Bottom of the lowest band, from local energies, in a hexagonal lattice with space group P312

A particle in the infinite continuum has H = −∇² + V, where

V = −1.5 C₁ − 0.5 C₂
C₁ = sin x − sin y − sin(x − y)
C₂ = cos(2x − y + z) + cos(x − 2y − z) + cos(x + y − z)

The coordinates are the phases bᵢ·r of the cell's reciprocal basis, so ∇² = ∂x² + ∂x∂y + ∂y² + 0.5∂z², with energies in units of ħ²b₁²/2m. Reciprocal vectors G = (h, j, l) have integer entries, and |G|² = h² + hj + j² + 0.5l². Bound the least energy E₀, which is measured from V's mean.

Bounds are rounded outwards (lower ones down, upper ones up). Percentages come from the printed numbers.

Term by term V ≥ −(1.5×3 + 0.5×3) = −6, and subdividing the cell proves V ≥ v = −5.4. To improve on E₀ ≥ −5.4, write H = (∇ + ∇S)†·(∇ + ∇S) + ε, with S real and periodic. Here ε = V + ∇²S − |∇S|² is the local energy of exp(−S). The first term is nonnegative and annihilates exp(−S), so min ε ≤ E₀ ≤ max ε (Barta).

Build S from C₁ and C₂. Each symmetrized wave C below has −∇²C = tC, so its coefficient in ∇Cᵢ·∇Cⱼ is that in CᵢCⱼ times (tᵢ + tⱼ − t)/2.

wave | t | size at most
C₁ | 1 | 3
C₂ | 3.5 | 3
C₃ = cos x + cos y + cos(x − y) | 1 | 3
C₄ = [sin x − sin y − sin(x − y)] cos z | 1.5 | 3
C₅ = cos(2x − y) + cos(x − 2y) + cos(x + y) | 3 | 3
C₆ = cos 2x + cos 2y + cos(2x − 2y) | 4 | 3
C₇ = [sin 2x − sin 2y − sin(2x − 2y)] cos z | 4.5 | 3
C₈ = cos(2x − y − 2z) + cos(x − 2y + 2z) + cos(x + y + 2z) | 5 | 3
C₉ = sin(3x − 2y + z) − sin(3x − y + z) + sin(2x − 3y − z) − sin(2x + y − z) − sin(x − 3y − z) + sin(x + 2y − z) | 7.5 | 6
C₁₀ = cos 3x + cos 3y + cos(3x − 3y) | 9 | 3
C₁₁ = cos(4x − 2y + 2z) + cos(2x − 4y − 2z) + cos(2x + 2y − 2z) | 14 | 3

C₁² = 3/2 − C₃ + C₅ − (1/2) C₆, so |∇C₁|² = 3/2 − (1/2) C₃ − (1/2) C₅ + (1/2) C₆
C₁C₂ = C₄ − C₇ − (1/2) C₉, so ∇C₁·∇C₂ = (3/2) C₄ + (3/4) C₉
C₂² = 3/2 + C₈ + C₁₀ + (1/2) C₁₁, so |∇C₂|² = 21/4 + C₈ − C₁₀ − (7/4) C₁₁

For S = s₁C₁ + s₂C₂, ε has mean −1.5 s₁² − 5.25 s₂², and its terms include C₁ times −1.5 − s₁ and C₂ times −0.5 − 3.5 s₂.

The coefficients −1.5 and −1/7 would make ∇²S cancel V. Tuned for a term-by-term estimate, S = −0.036 C₁ − 0.14 C₂ gives
ε = −0.104844 − 1.464 C₁ − 0.01 C₂ + 0.000648 C₃ − 0.01512 C₄ + 0.000648 C₅ − 0.000648 C₆ − 0.0196 C₈ − 0.00756 C₉ + 0.0196 C₁₀ + 0.0343 C₁₁.
The waves add up to at most 4.740 in size, so E₀ ≥ −4.85.

Tuned for the true minimum, S = −0.49 C₁ − 0.12 C₂ gives
ε = −0.43575 − 1.01 C₁ − 0.08 C₂ + 0.12005 C₃ − 0.1764 C₄ + 0.12005 C₅ − 0.12005 C₆ − 0.0144 C₈ − 0.0882 C₉ + 0.0144 C₁₀ + 0.0252 C₁₁.
Subdivision proves −3.08 ≤ ε ≤ 2.9 everywhere.

Since min ε is concave in S, it can be maximized numerically, and then proved by subdivision. The listed waves join S in order of their terms' sizes in the last ε above. The shortfall is measured from the upper end of −2.3907 ≤ E₀ ≤ −2.3906, which Ritz's method and a Schur complement give in 479 fully symmetric functions (the ground state is positive, so it has that symmetry).

waves in S | rounded coefficients of C₁, C₂ | E₀ ≥ | relative shortfall | time
C₁ and C₂ | −0.49, −0.12 | −3.08 | 29% | 94 ms
+ C₄, C₉ | −0.53, −0.16 | −2.76 | 15% | 0.3 s
+ C₃, C₅, C₆ | −0.70, −0.036 | −2.58 | 7.9% | 1.8 s
+ C₇, C₈, C₁₀, C₁₁ | −0.59, −0.063 | −2.54 | 6.2% | 0.7 s
+ 11 more from the previous row's ε | −0.86, −0.098 | −2.448 | 2.4% | 1.2 s
+ 22 more from the previous row's ε | −0.91, −0.085 | −2.418 | 1.1% | 2.3 s

Second-order perturbation theory gives −1.5²×(3/2)/1 − 0.5²×(3/2)/3.5 ≈ −3.482, which is provably too low, by about 46% of |E₀|.

Scale V by λ, and compare the first row's bound and relative shortfall with those of the Schur complement on the 12 functions of least t, which lowers λV among the rest to a floor proved afresh for each λ. Barta's bounds use the unrounded coefficients.

λ | E₀ at most | floor of λV | rounded coefficients in S | Barta | Schur
0.25 | −0.2128 | −1.35 | −0.29, −0.021 | −0.422 (98%) | −0.2140 (0.56%)
1 | −2.3906 | −5.4 | −0.49, −0.12 | −3.08 (29%) | −3.03 (27%)
4 | −15.0 | −21.6 | −0.63, −0.39 | −16.2 (8.0%) | −21.7 (45%)
16 | −72.7 | −86.4 | 0.06, −1.2 | −74.3 (2.2%) | −99.1 (36%)

Barta's bound is the higher only at λ = 4 and 16.